Stark shift of 3,3-dichlorothietane at 60 kV/cm

Treat 3,3-dichlorothietane (SMILES ClC1(Cl)CSC1), in one puckered conformation, as a rigid rotor with principal axes a, b and c, ignoring nuclear spin and any torsion or inversion (whose tunnelling can average away a component of a real dipole). Its calculated dipole (B3LYP/def2-SVPD) is 0.55 D along the a axis and 0.83 D along the b axis. With no angular momentum about the field, a state is a function of the field's direction n = (x, y, z) in the frame (a, b, c). In GHz, with its rounded rotational constants, a coupling of 0.5034 per D·kV/cm and L = −i n×∇ on the unit sphere,

H = 2.62 L_x² + 1.51 L_y² + 1.15 L_z² − 16.6x − 25.1y.

Bound its lowest eigenvalue E, and how well 60 kV/cm orients the dipole. All claims are about this model, not about experiment.

Bounds, including derived ones and any figure marked "at least", are rounded outwards (lower ones down, upper ones up), and the field term's minimum is rounded down. Gaps and percentages come from the printed bounds.

The field term alone gives E ≥ −30.0927. To use the kinetic energy, take Barta's bound E ≥ min Hψ/ψ with ψ = exp(k·n). The linear part of this local energy is (2.66k_x − 16.6)x + (3.77k_y − 25.1)y, when k_z = 0, and the rest is −2.62(n×k)_x² − 1.51(n×k)_y² − 1.15(n×k)_z². Cancelling the linear part, with k ≈ (6.24, 6.66, 0), proves E ≥ −175, worse than before. The better choice k = (1.4, 1.9, 0) has

Hψ/ψ ≈ −12.876x − 17.937y − 4.152x² + 6.118xy − 2.254y² − 12.418z².

Add 12.42(x² + y² + z² − 1), which is zero, and complete the squares:

8.268(x + 0.37y − 0.7786)² + 9.034(y − 0.7291)² + 0.0022z² − 22.235.

Done in exact fractions, this gives E ≥ −22.24.

From above, k = (1.8, 2.4, 0) has |⟨n⟩| = coth 2|k| − 1/(2|k|) = 0.8333456, with |k| = 3.000000, and energy (0.8333456/3.000000)(1.33·1.8² + 1.885·2.4² − 16.6·1.8 − 25.1·2.4). Hence E ≤ −20.820.

For a convergent ladder, keep the spherical harmonics up to J, and within the rest replace the field term by its minimum, about −30.0927. That lowers H and leaves only shell J + 1 coupled; higher shells lie above 1.15(J + 2)(J + 3) − 30.0927. At J = 0 the coupled levels solve E = −16.6²/[3(−27.43 − E)] − 25.1²/[3(−26.32 − E)], the rest of shell 1 lies at −25.96, and the bound is the least of all these.

J | lower | Ritz (upper) | gap/|E| | time
0 | −36 | 0 | 172% | 4 ms
1 | −31 | −15 | 77% | 4 ms
2 | −24.4 | −19.8 | 22% | 6 ms
3 | −21.19 | −20.76 | 2.1% | 7 ms
4 | −20.917 | −20.892 | 0.12% | 6 ms
5 | −20.90483 | −20.90387 | 0.0046% | 8 ms
6 | −20.904463 | −20.904435 | 0.00013% | 10 ms
7 | −20.904454 | −20.904453 | 4.8×10⁻⁶% | 10 ms

So the exponentials miss E by 6.4% from below and 0.40% from above, and the ladder passes them at J = 3 and J = 4. Second-order perturbation theory, −(16.6²/2.66 + 25.1²/3.77)/3 = −90.2, is too low by at least 69. Harmonic libration about the field, with quanta 8.319 and 11.72, gives half their sum less 30.0927, or −20.07, too high by at least 0.83. Taken alone, the dipole along a gives [−10.645, −10.644] and the dipole along b gives [−16.431, −16.430]; their sum is too low by at least 6.1.

E is concave in the field, and its slope against the relative field is −√(16.6² + 25.1²)⟨cos⟩, for the angle between dipole and field. At 59.4 and 60.6 kV/cm it is at least −20.65394 and −21.15523, against at most −20.90445 midway. So (−20.65394 + 20.90445)/0.01 ≤ √(16.6² + 25.1²)⟨cos⟩ ≤ (−20.90445 + 21.15523)/0.01, and for 3,3-dichlorothietane ⟨cos⟩ lies in [0.83246, 0.83336]. The last Ritz state has ⟨n⟩ = (0.493, 0.673, 0), uncertified, for a dipole along (0.552, 0.834, 0). The next eigenvalue of this H, 2.66 above E without a field, lies in [−12.27979, −12.27977] by the last row's matrices, which is 8.62466 to 8.62469 above it.

Gaps and ratios use the printed bounds unless stated. Intermediate decimals and uncertified values are each rounded from full precision. The comparisons with E use the table's best bounds, which are tighter than the worked exponentials'.